Moment bounds for a dimer of corner-sharing t₂g ions with eight electrons

The cluster has six orbitals and eight electrons, with model parameters in eV:
- ions A and B: orbitals xz, yz and xy at ε = 0; U = 3, J = 0.7
Each atom has Σ εᵢnᵢ + U Σ nᵢ↑nᵢ↓, plus Kanamori's (U − 5J/2)nᵢnⱼ − 2J Sᵢ·Sⱼ + J(c†ᵢ↑c†ᵢ↓cⱼ↓cⱼ↑ + h.c.) for each pair of its orbitals. The hopping −t Σσ (c†ᵢσ cⱼσ + h.c.) has t = 0.2 for A(xz)–B(xz) and A(yz)–B(yz).

E(S) is this finite model's lowest energy with total spin S, measured from 17.8 eV, the rounded minimum without hopping. Do high-degree operators on single atoms or bilinears between atoms give the better lower bound?

Bounds are rounded outwards (lower ones down, upper ones up, after a tiny safety margin that can shift even round values). Gaps and percentages come from the printed numbers.

Writing n(s) for n electrons with spin s, the interacting atoms have these lowest energies at and near their fillings:
- A and B: 3(1/2) at 4.8; 3(3/2) at 2.7; 4(0) at 10.3; 4(1) at 8.9; 5(1/2) at 16

Without hopping, a lowest state has 4(1) on A and 4(1) on B, at 8.9 + 8.9. With it, numerical eigenvectors give E(0) ≤ −0.06768, E(1) ≤ −0.06676 and E(2) ≤ −0.15207. For certified lower bounds we minimize ⟨H⟩ over symmetric moments that make ⟨X†Y⟩ positive semidefinite for X and Y in one list for the whole cluster, in a state annihilated by Σnᵢ − 8, by the total Sᶻ − S and S⁺, and by operators that lead to an impossible sector. The list always has 1, c, c† and the bilinears within each atom.

One route adds the bilinears between atoms, which gives the D, Q and G conditions. The other makes each interacting atom's density matrix positive, and adds the spin-½ parts of its cubic operators c†cc and quintic ones c†c†ccc, with adjoints, in which just one orbital, a hopping one, appears an odd number of times. For example, with A's orbitals numbered in order, the commutator of c₁↑ with that atom's energy is 3n₁↓c₁↑ + 0.9n₂↑c₁↑ + 1.6n₂↓c₁↑ − 0.7S⁻₂c₁↓ + 0.7c†₁↓c₂↓c₂↑ + 0.9n₃↑c₁↑ + 1.6n₃↓c₁↑ − 0.7S⁻₃c₁↓ + 0.7c†₁↓c₃↓c₃↑. Spin dressing adds Sᶻc↑ + S⁻c↓, with an ion's spin and another atom's hopping electron.

constraints | moments for each S | seconds | E(0) ≥ | E(1) ≥ | E(2) ≥ | gap/|E(0)|
atomic density matrices | 48, 90, 90 | 0.3 | −0.801 | −0.601 | −0.401 | 1084%
those + cubic | 83, 160, 160 | 1.0 | −0.228 | −0.225 | −0.15208 | 237%
those + cubic + quintic | 425, 844, 844 | 17 | −0.192 | −0.190 | −0.15208 | 184%
DQG | 36, 70, 70 | 0.3 | −0.0856 | −0.0956 | −0.15209 | 26%
DQG + atomic density matrices | 55, 108, 108 | 0.9 | −0.0856 | −0.0954 | −0.15209 | 26%
both routes | 425, 848, 848 | 16 | −0.06860 | −0.0762 | −0.15208 | 1.4%
both + spin dressing | 458, 928, 928 | 24 | −0.06817 | −0.0754 | −0.15208 | 0.72%

For the singlet, which hopping takes down to −0.0677 eV, the atomic route leaves 6.9 times the gap that DQG does. The trial states put the singlet 84.39 meV above the quintet, and the table proves at least 83.9 meV. These are some uncertified optimal moments for S = 0, each rounded on its own, where a hop is Σσ (c†c + h.c.).

mean of | first row | with cubic | DQG | last row | trial state, symmetrized
electrons in A(xz) | 1.000 | 1.419 | 1.034 | 1.002 | 1.000
electrons in A(xy) | 2.000 | 1.162 | 1.932 | 1.997 | 1.999
spin squared on A | 2.000 | 2.039 | 1.962 | 1.975 | 1.975
hop A(xz)–B(xz) | 2.000 | 0.923 | 0.420 | 0.343 | 0.340
spin product of A and B | −2.000 | −2.039 | −1.962 | −1.975 | −1.975

Scaling every hopping changes the comparison as follows, leaving out S = 2 (within 1 meV throughout) and rows with a trial energy above −0.005 eV.

S | factor | E(S) ≤ | with cubic | gap | DQG | gap
0 | 0.5 | −0.0168 | −0.0724 | 331% | −0.0218 | 30%
0 | 2 | −0.2739 | −0.638 | 133% | −0.3258 | 19%
0 | 4 | −1.0847 | −1.559 | 44% | −1.1615 | 7.1%
1 | 0.5 | −0.0169 | −0.0692 | 309% | −0.0254 | 50%
1 | 2 | −0.2512 | −0.619 | 146% | −0.3296 | 31%
1 | 4 | −0.8471 | −1.493 | 76% | −1.027 | 21%